Chiral two-photon Rabi model with a cross-Kerr term: which of two sectors lies lower

A doublet (σz = ±1, σ₊ = σ₋† = |↑⟩⟨↓|) couples to untruncated oscillators a and b. In units of a's quantum,
H = a†a + 2b†b + σz + 0.25a†a b†b + 0.4(a²σ₊ + a†²σ₋) + 0.4(b†²σ₊ + b²σ₋).
E₁ is the lowest energy among the states that H connects to |0,0,↓⟩ (no quanta in a, none in b), and E₂ the same for |1,0,↓⟩. Enclose E₂ − E₁.

Bounds are rounded outwards (lower ones down, upper ones up), and pivots are rounded down. Gaps come from the printed numbers.

First sector. a²σ₊ annihilates |0,0,↓⟩, and b†²σ₊ and a†²σ₋ alternately generate |0,0,↓⟩, |0,2,↑⟩, |2,2,↓⟩, |2,4,↑⟩, |4,4,↓⟩, …. In this chain d(n) = ⟨n|H|n⟩ and β(n) = ⟨n−1|H|n⟩², counting sites from 0.
|2j,2j,↓⟩: d(2j) = 2j + 2(2j) − 1 + 0.25(2j)² = j² + 6j − 1, β(2j) = 0.16(2j)(2j−1).
|2j,2j+2,↑⟩: d(2j+1) = 2j + 2(2j+2) + 1 + 0.25(2j)(2j+2) = j² + 7j + 5, β(2j+1) = 0.16(2j+2)(2j+1).
Thus d = −1, 5, 6, 13, 15, 23, 26, 35, … and β = 0, 0.32, 0.32, 1.92, 1.92, 4.8, 4.8, 8.96, ….

Second sector. a²σ₊ annihilates |1,0,↓⟩, and b†²σ₊ and a†²σ₋ alternately generate |1,0,↓⟩, |1,2,↑⟩, |3,2,↓⟩, |3,4,↑⟩, |5,4,↓⟩, ….
|2j+1,2j,↓⟩: d(2j) = (2j+1) + 2(2j) − 1 + 0.25(2j+1)(2j) = j² + 6.5j, β(2j) = 0.16(2j+1)(2j).
|2j+1,2j+2,↑⟩: d(2j+1) = (2j+1) + 2(2j+2) + 1 + 0.25(2j+1)(2j+2) = j² + 7.5j + 6.5, β(2j+1) = 0.16(2j+2)(2j+1).
Thus d = 0, 6.5, 7.5, 15, 17, 25.5, 28.5, 38, … and β = 0, 0.32, 0.96, 1.92, 3.2, 4.8, 6.72, 8.96, ….

In the first sector, ψ = (10, −1) has Σψ² = 101 and Σdψ² = −100 + 5 = −95, and the links subtract 2(10√0.32) ≥ 11.31, so ⟨H⟩ ≤ (−95 − 11.31)/101 ≤ −1.052. For any weight q > 0, a link can lower the energy by at most qψ(n)² + (β/q)ψ(n−1)², by a completed square. So H ≥ diag R, with R(n) = d(n) − q(n) − β(n+1)/q(n+1) and q(0) = 0. In the second sector, q(2j) = 2(2j+1) and q(2j+1) = 2(2j+2) give, for n ≥ 1,
R(2j) = j² + 6.5j − 2(2j+1) − 0.08(2j+1) = j² + 2.34j − 2.08,
R(2j+1) = j² + 7.5j + 6.5 − 2(2j+2) − 0.08(2j+2) = j² + 3.34j + 2.34.
Beyond site 3, R(n) ≥ R(4) = 6.6 ≥ x = −0.051, so there the pivots of H − x, eliminated inwards by p(n) = d(n) − x − β(n+1)/p(n+1), are at least q(n). From q(4) = 10, rounding down:
p(3): 15.051 − 3.2/10 → 14.731
p(2): 7.551 − 1.92/14.731 → 7.42
p(1): 6.551 − 0.96/7.42 → 6.421
p(0): 0.051 − 0.32/6.421 → 0.001
All are positive, so E₂ ≥ −0.051 > −1.052 ≥ E₁.

Conversely, for E₂, ψ = (50, −4, 1) has Σψ² = 2517 and Σdψ² = 104 + 7.5 = 111.5, and the links subtract 2(200√0.32 + 4√0.96) ≥ 234.1, so ⟨H⟩ ≤ (111.5 − 234.1)/2517 ≤ −0.048. For E₁, q(2j) = 3.2(2j) and q(2j+1) = 3.2(2j+2) give
R(2j) = j² + 6j − 1 − 3.2(2j) − 0.05(2j+1) = j² − 0.5j − 1.05,
R(2j+1) = j² + 7j + 5 − 3.2(2j+2) − 0.05(2j+1) = j² + 0.5j − 1.45.
Beyond site 3, R(n) ≥ R(4) = 1.95 ≥ x = −1.055, and from q(4) = 12.8:
p(3): 14.055 − 1.92/12.8 → 13.905
p(2): 7.055 − 1.92/13.905 → 6.916
p(1): 6.055 − 0.32/6.916 → 6.008
p(0): 0.055 − 0.32/6.008 → 0.001
Hence 1.001 ≤ E₂ − E₁ ≤ −0.048 + 1.055 = 1.007.

With more digits, and the two gaps' sum relative to the splitting of about 1.00:
last site kept | E₁ | E₂ | both gaps/splitting | decided | time
1 | [−1.05331, −1.05286] | [−0.0501, −0.0488] | 0.0018 | yes | 5 ms
2 | [−1.0532720, −1.0532632] | [−0.049856, −0.049823] | 4.2e-5 | yes | 6 ms
3 | [−1.053271218, −1.053271130] | [−0.04984073, −0.04984035] | 4.7e-7 | yes | 6 ms
So 1.00343040 ≤ E₂ − E₁ ≤ 1.00343087 from the last row, against 1 without the coupling. The last row's upper states have ⟨a†a⟩ ≈ 1.19e-4, ⟨b†b⟩ ≈ 0.0177 and ⟨σz⟩ ≈ −0.982, against ⟨a†a⟩ ≈ 1.00, ⟨b†b⟩ ≈ 0.0157 and ⟨σz⟩ ≈ −0.985 (uncertified).

With the couplings scaled by λ:
λ | E₂ − E₁
0.25 | [1.0002, 1.0003]
0.5 | [1.0009, 1.0010]
0.75 | [1.0020, 1.0021]
1 | [1.0034, 1.0035]
1.25 | [1.0047, 1.0048]
1.5 | [1.0057, 1.0058]
2 | [1.0052, 1.0053]